Effective mass along ∇x from the ground state's density, in a tetragonal lattice with space group P4₂/nbc

In the infinite continuum, H = −∇² + (∇²√ρ)/√ρ has ground state √ρ, where

ρ = 1 + 0.25 C₁ + 0.5 C₂
C₁ = cos 2x cos z − cos 2y cos z
C₂ = sin 2x cos y sin z + cos x sin 2y sin z

The coordinates are the phases of the reciprocal basis vectors, in which ∇² = ∂x² + ∂y² + 0.75∂z². For small k along ∇x the lowest band is φ|k|². Bound φ = m/m*, which is also a mean-field condensate's superfluid fraction at this density.

Bounds are rounded outwards (lower ones down, upper ones up). Percentages come from the printed numbers.

For periodic u, the state √ρ exp(iκ(x + u)) has energy κ²J, where J = ⟨ρ|∇(x + u)|²⟩ is a mean over the cell. The best u is exact to order κ², so φ = min J. Subdividing the cell proves 0.23 ≤ ρ ≤ 1.77, so φ ≥ 0.23. By Cauchy–Schwarz, any conserved current also gives a lower bound. A uniform one gives φ ≥ 1/⟨1/ρ⟩ ≥ 0.88, and straight streamlines (Leggett) the mean of each line's harmonic mean, φ ≥ 0.90. At fixed x, ρ averages to 1, so no u(x) improves on φ ≤ 1.

Any u has a residual r = ∇·ρ∇(x + u), and correcting it would lower J by exactly ⟨r (−∇·ρ∇)⁻¹ r⟩. Replacing ρ there by its extremes puts the minimum between J − R/0.23 and J − R/1.77, where R = ⟨r (−∇²)⁻¹ r⟩. These 28 waves are needed, with −∇²f = tf:

wave | t | mean square
f₁ = sin 2x cos z | 4.75 | 1/4
f₂ = cos 2x cos y sin z | 5.75 | 1/8
f₃ = sin x sin 2y sin z | 5.75 | 1/8
f₄ = cos x sin y | 2 | 1/4
f₅ = sin 2x | 4 | 1/2
f₆ = cos y sin 2z | 4 | 1/4
f₇ = cos x sin y cos 2z | 5 | 1/8
f₈ = sin 2x cos 2z | 7 | 1/4
f₉ = sin 2x cos 2y | 8 | 1/4
f₁₀ = cos 2x cos y sin 2z | 8 | 1/8
f₁₁ = sin x sin 2y sin 2z | 8 | 1/8
f₁₂ = cos 3x sin y | 10 | 1/4
f₁₃ = cos x sin 3y | 10 | 1/4
f₁₄ = sin 2x cos 2y cos 2z | 11 | 1/8
f₁₅ = cos 3x sin y cos 2z | 13 | 1/8
f₁₆ = cos x sin 3y cos 2z | 13 | 1/8
f₁₇ = sin 4x | 16 | 1/2
f₁₈ = sin 3x sin 2y sin 2z | 16 | 1/8
f₁₉ = cos 2x cos 3y sin 2z | 16 | 1/8
f₂₀ = cos 3x sin 3y | 18 | 1/4
f₂₁ = sin 4x cos 2z | 19 | 1/4
f₂₂ = sin 4x cos 2y | 20 | 1/4
f₂₃ = cos 4x cos y sin 2z | 20 | 1/8
f₂₄ = sin 2x cos 4y | 20 | 1/4
f₂₅ = sin x sin 4y sin 2z | 20 | 1/8
f₂₆ = cos 3x sin 3y cos 2z | 21 | 1/8
f₂₇ = sin 4x cos 2y cos 2z | 23 | 1/8
f₂₈ = sin 2x cos 4y cos 2z | 23 | 1/8

∇x·∇C₁ = −2 f₁ and ∇x·∇C₂ = 2 f₂ − f₃. So u = 0 has r = −0.5 f₁ + f₂ − 0.5 f₃ and R = 0.5²×(1/4)/4.75 + 1²×(1/8)/5.75 + 0.5²×(1/8)/5.75 ≈ 0.04033, giving 0.824 ≤ φ ≤ 0.978, which gains nothing from below. Next vary u in f₁, f₂ and f₃.

−∇·(C₁∇f₁) = −2 f₉ − (11/4) f₁₄ + 2 f₁₇ + (19/8) f₂₁
−∇·(C₂∇f₁) = (3/8) f₆ + (7/8) f₁₁ + (15/8) f₁₈ − (19/8) f₂₃
−∇·(C₁∇f₂) = (5/8) f₆ − (9/8) f₁₀ − (17/8) f₁₉ + (21/8) f₂₃
−∇·(C₂∇f₂) = (1/8) f₄ − (5/16) f₇ + (5/8) f₁₂ + (5/8) f₁₃ − (13/16) f₁₅ − (13/16) f₁₆ + f₁₇ + (9/8) f₂₀ − (19/16) f₂₁ + (5/4) f₂₂ − (21/16) f₂₆ − (23/16) f₂₇
−∇·(C₁∇f₃) = −(9/8) f₁₁ + (17/8) f₁₈ − (21/8) f₂₅
−∇·(C₂∇f₃) = (1/8) f₄ + (1/4) f₅ − (5/16) f₇ − (7/16) f₈ − (5/8) f₁₂ + (5/8) f₁₃ + (13/16) f₁₅ − (13/16) f₁₆ − (9/8) f₂₀ − (5/4) f₂₄ + (21/16) f₂₆ + (23/16) f₂₈

With coefficients c₁, c₂ and c₃, J = 1 + 0.25 c₁ − 0.25 c₂ + 0.125 c₃ + 1.1875 c₁² + 0.71875 c₂² + 0.71875 c₃². Near its minimum, u = −0.11 f₁ + 0.17 f₂ − 0.09 f₃ has J ≈ 0.95971 and
r = 0.0225 f₁ + 0.0225 f₂ + 0.0175 f₃ − 0.005 f₄ + 0.01125 f₅ − 0.0059375 f₆ + 0.0125 f₇ − 0.0196875 f₈ − 0.055 f₉ + 0.0478125 f₁₀ + 0.0228125 f₁₁ − 0.08125 f₁₂ − 0.025 f₁₃ − 0.075625 f₁₄ + 0.105625 f₁₅ + 0.0325 f₁₆ − 0.03 f₁₇ + 0.1509375 f₁₈ + 0.0903125 f₁₉ − 0.14625 f₂₀ + 0.16625 f₂₁ − 0.10625 f₂₂ − 0.2421875 f₂₃ − 0.05625 f₂₄ − 0.0590625 f₂₅ + 0.170625 f₂₆ + 0.1221875 f₂₇ + 0.0646875 f₂₈.
Then R ≈ 0.00236 (its largest parts being 16% from f₂₃, 15% from f₂₁ and 13% from f₂₀), so 0.9494 ≤ φ ≤ 0.9584. The best u has the symmetry of ∇x·∇ρ, and all such waves up to a cutoff give:

symmetrized waves in u | J ≤ | φ ≥ | φ ≤ | width/(1 − φ) | time
9 with t ≤ 5.75 | 0.9597 | 0.9497 | 0.9584 | 20% | 0.9 ms
22 with t ≤ 10.75 | 0.9594 | 0.9506 | 0.9582 | 18% | 0.8 ms
51 with t ≤ 19.75 | 0.9582 | 0.9537 | 0.9576 | 9.0% | 1 ms
113 with t ≤ 32 | 0.95707 | 0.95643 | 0.95699 | 1.3% | 6 ms
251 with t ≤ 55.75 | 0.956895 | 0.956815 | 0.956885 | 0.16% | 8 ms
445 with t ≤ 81.75 | 0.956875 | 0.956857 | 0.956873 | 0.037% | 22 ms

So 1.045070 ≤ m*/m ≤ 1.045089. Second order in ρ − 1 gives 1 − 0.04033, which is provably too high, by about 6.5% of 1 − φ. Along ∇z, φ lies in [0.9861, 0.9862], so that direction is lighter.

Changing the modulation gives:

ρ | second order | certified φ
1 + 0.125 C₁ + 0.25 C₂ | 0.9899 | [0.9897, 0.9898]
1 + 0.5 C₂ | 0.9728 | [0.9710, 0.9711]
1 + 0.25 C₁ | 0.9868 | [0.9865, 0.9866]